Two-dimensional H in a strip of width 6, odd in x: finding a lower bound with a short, complete proof

An electron moves in the xz plane at distance r from a nucleus of charge 1 fixed at the origin. A hard wall confines it to −3 ≤ z ≤ 3. E is the lowest level that is odd in x. In atomic units
  H = −∇²/2 + V, with V = −1/r.
A large variational calculation gives E ≈ −0.170712 (computed). The task is to prove a lower bound without a basis set.

The configurations are |z| ≤ r with −3 ≤ z ≤ 3. The lowest state is unique and has no nodes beyond those that its symmetry forces, so it is χ times a function of r and z that is even in z, where χ = x. As ∇²χ = 0, ∇²(χf) = χΔf, where Δf = ∇²f + 2∇χ·∇f/χ. Then
  |∇r|² = 1, |∇z|² = 1, ∇r·∇z = z/r, Δr = 3/r, Δz = 0.

The local energy of φ = χ exp(−S) is
  W = Hφ/φ = V + ΔS/2 − |∇S|²/2.
For any state ψ of this form, integration by parts gives ⟨ψ|H − W|ψ⟩ = ∫|∇ψ − ψ∇φ/φ|²/2 ≥ 0, so E ≥ inf W (Barta's inequality). Here S must be finite inside the region. It may have cusps, but no kink across a line, which would add a delta function to W. To be checked by hand, the proof must be short, so allow at most 25 terms in the numerator of W minus a constant, as one fraction in r and z. Limits are for ε → 0⁺. Proved bounds are rounded outwards.

A beam search adds simple terms to S one at a time, within that limit, with constants sized from the variational calculation. At each step it keeps up to three forms of S, judged by their gap to the computed E and the length of the numerator, and in all it tries about 50. The steps below retrace the start of the winning form, and show in hindsight that all but the last fall short of the final bound. Each new term is compared with others that are picked afterwards, from those that do clearly worse, or from the best few of those that are too long for the search.

Start with S = αr + β ln(9 − z²), for which
  W = (3α − 2)/(2r) − α²/2 − β/(9 − z²) + 2αβz²/(r(9 − z²)) − 2(β² + β)z²/(9 − z²)².
A search over simple configurations finds a few that bound inf W from above.
  At r = 2, z = 0 (at 90° to +z), W is W₁ = −α²/2 + 3α/4 − β/9 − 1/2.
  At r = 2, z = 2 (along +z), W is W₂ = −α²/2 + 4αβ/5 − 8β²/25 + 3α/4 − 13β/25 − 1/2.
So inf W ≤ W₁/2 + W₂/2 = −α²/2 + 2αβ/5 − 4β²/25 + 3α/4 − 71β/225 − 1/2 = −7063/32400 − (20α − 8β − 15)²/800 − (72β + 7)²/64800. Whatever the coefficients, that is at most −0.217.

Some candidates for a term γf, with all the coefficients optimized (computed):
  f | terms in the numerator | best γ | inf W
  z⁴ | 11 | 0.00061 | −0.221
  z² | 8 | −0.087 | −0.202
  z⁴/(1 + r)² | 41 | −0.0064 | −0.221
Another candidate within the limit, z²/(5 + r), does better at this step. But the winning form has f = z², for which Δf = 2, so that S = αr + β ln(9 − z²) + γz².
The winning form has two more terms, z²/r and z⁴, which raise inf W to about −0.189 (computed). But no short proof is found beyond this step, so stop here.
This step's optimum has α ≈ 0.673, β ≈ −1.00 and γ ≈ −0.0867. To leave room to round the coefficients, aim for E ≥ −0.206. No short proof of that is found, so settle for E ≥ −0.21.

Round the coefficients to fractions one at a time, optimizing the rest again. Repeat with larger denominators, and keep the shortest proof found. With S = 2r/3 − 11 ln(9 − z²)/12 − z²/12,
  ∂S/∂r = 2/3
  ∂S/∂z = 11z/(6(9 − z²)) − z/6 = z(2 + z²)/(6(9 − z²))
  ΔS = 2/r − 1/6 + 11/(6(9 − z²)) + 11z²/(3(9 − z²)²)
Multiply W + 0.21 by D = 1800r(9 − z²)², which is positive, one part at a time:
  D(V + 0.21) = −145800 + 30618r + 32400z² − 6804rz² − 1800z⁴ + 378rz⁴
  DΔS/2 = 145800 + 2700r − 32400z² + 4350rz² + 1800z⁴ − 150rz⁴
  D|∇S|²/2 = 400r(9 − z²)² + 200z²(2 + z²)(9 − z²) + 25rz²(2 + z²)²
    = 32400r + 3600z² − 7100rz² + 1400z⁴ + 500rz⁴ − 200z⁶ + 25rz⁶
  N = D(W + 0.21) = 918r − 3600z² + 4646rz² − 1400z⁴ − 272rz⁴ + 200z⁶ − 25rz⁶
Using the symmetry, put r = 3v + w and z = 3v, with 0 ≤ v ≤ 1 and w ≥ 0. Then
  N = 2754v + 918w − 32400v² + 125442v³ + 41814v²w − 113400v⁴ − 66096v⁵ − 22032v⁴w + 145800v⁶ − 54675v⁷ − 18225v⁶w
Rounding each coefficient down gives N ≥ 2Q, where
  Q = 1375v + 459w − 16200v² + 62500v³ + 20900v²w − 57000v⁴ − 33050v⁵ − 11050v⁴w + 72500v⁶ − 27350v⁷ − 9150v⁶w
    = 1360v(1 − 5v)²(1 − v)² + 9150v⁵w(1 − v) + 5v²(1 − v²)(2210w + 751v³) + 5v²(1 − v)³(4 + 4719v²) + 9150v²w(1 − v³) + 15v + 459w + 100v² + 700v²w + 945v⁴ + 1715v⁶
In the final forms, every term is a product of squares and of factors that are nonnegative in the allowed ranges, so W ≥ −0.21 everywhere, and E ≥ −0.21.